Quenched free energy of a disordered Blume–Capel chain

An infinite chain has spins σ = 0, ±1. A step adds a spin, with weight x^(1 + σσ′) for its bond, times u if it is ±1 or v if it is 0. Steps are independently of type A with x = 1, B with x = 6 or C with x = 2, with probabilities 1/2, 1/4 and 1/4, and u = 1 and v = 1 throughout. Bound γ = lim ⟨ln Z⟩/N = −βf per step.

Bounds are rounded outwards (lower ones down, upper ones up), as are the least and greatest ratios below. Gaps come from the printed numbers.

The state is the last spin, ±1 or 0. From the old state (row) to the new (column), the transfer matrices are A = [2 1; 2 1], B = [37 6; 12 6] and C = [5 2; 4 2].

By Jensen, averaging Z itself bounds γ from above: (1/2)A + (1/4)B + (1/4)C = [23 5; 10 5]/2 has the characteristic polynomial 4λ² − 56λ + 65 and top eigenvalue (14 + √131)/2 ≈ 12.7228, so γ ≤ 2.5434. Multiplying each type's matrix by some c > 0 only adds ⟨ln c⟩ to γ, but can improve this annealed bound (Morita). Annealing shifts the types' frequencies to 0.109, 0.765 and 0.126, and c = (11, 1, 5) counters that. It gives [53 19; 38 19]/2, with eigenvalue (36 + √1011)/2 ≈ 33.8981, and subtracting (1/2) ln 11 + (1/4) ln 5 leaves γ ≤ 1.9221. Such weights on runs of 2 and 3 steps give 1.9205475 and 1.9205468. From below, ln Z is convex in the entries' logarithms, so each entry may be replaced by its geometric mean: [5.216 1.861; 3.722 1.861] has eigenvalue 6.6595, and γ ≥ 1.8960.

End the product of matrices with the column e = (1, 1), which doesn't change γ. A step M after the k steps W multiplies Z by a weighted mean of the ratios of WMe's components to We's, whatever came earlier. So the mean logarithms of the least and greatest ratio bound γ.
k = 0: Ae = (3, 3): 3; Be = (43, 18): 18 to 43; Ce = (7, 6): 6 to 7. So (1/2) ln 3 + (1/4) ln 18 + (1/4) ln 6 ≤ γ ≤ (1/2) ln 3 + (1/4) ln 43 + (1/4) ln 7, or 1.719 ≤ γ ≤ 1.977.
k = 1: AAe = (9, 9): 3; ABe = (104, 104): 104/3; ACe = (20, 20): 20/3; BAe = (129, 54): 3; BBe = (1699, 624): 104/3 to 1699/43; BCe = (295, 120): 20/3 to 295/43; CAe = (21, 18): 3; CBe = (251, 208): 104/3 to 251/7; CCe = (47, 40): 20/3 to 47/7. So 1.910 ≤ γ ≤ 1.923.
k = 2: AAAe = (27, 27): 3; AABe = (312, 312): 104/3; AACe = (60, 60): 20/3; ABAe = (312, 312): 3; ABBe = (4022, 4022): 2011/52; ABCe = (710, 710): 355/52; ACAe = (60, 60): 3; ACBe = (710, 710): 71/2; ACCe = (134, 134): 67/10; BAAe = (387, 162): 3; BABe = (4472, 1872): 104/3; BACe = (860, 360): 20/3; BBAe = (5097, 1872): 3; BBBe = (66607, 24132): 2011/52 to 39.204; BBCe = (11635, 4260): 355/52 to 6.849; BCAe = (885, 360): 3; BCBe = (10535, 4260): 71/2 to 2107/59; BCCe = (1979, 804): 67/10 to 6.709; CAAe = (63, 54): 3; CABe = (728, 624): 104/3; CACe = (140, 120): 20/3; CBAe = (753, 624): 3; CBBe = (9743, 8044): 2011/52 to 38.817; CBCe = (1715, 1420): 355/52 to 6.833; CCAe = (141, 120): 3; CCBe = (1671, 1420): 71/2 to 1671/47; CCCe = (315, 268): 67/10 to 315/47. The unrounded ratios give 1.92014 ≤ γ ≤ 1.92063.

Gaps are relative to the plain annealed bound's excess over the last row's midpoint, 0.623.
k | sequences | γ ≥ | γ ≤ | gap | time
2 | 27 | 1.92014 | 1.92063 | 0.079% | <0.01 s
3 | 81 | 1.920532 | 1.920550 | 0.0029% | <0.01 s
4 | 243 | 1.92054624 | 1.92054689 | 0.00010% | <0.01 s
5 | 729 | 1.920546764 | 1.920546789 | 4.0×10⁻⁶% | <0.01 s

The periodic chain ABCA = [1420 710; 1420 710] grows at 1.9160 per step, below γ. Long pure stretches, with eigenvalues 3, (43 + √1249)/2 and (7 + √41)/2, give 1.9419, above γ.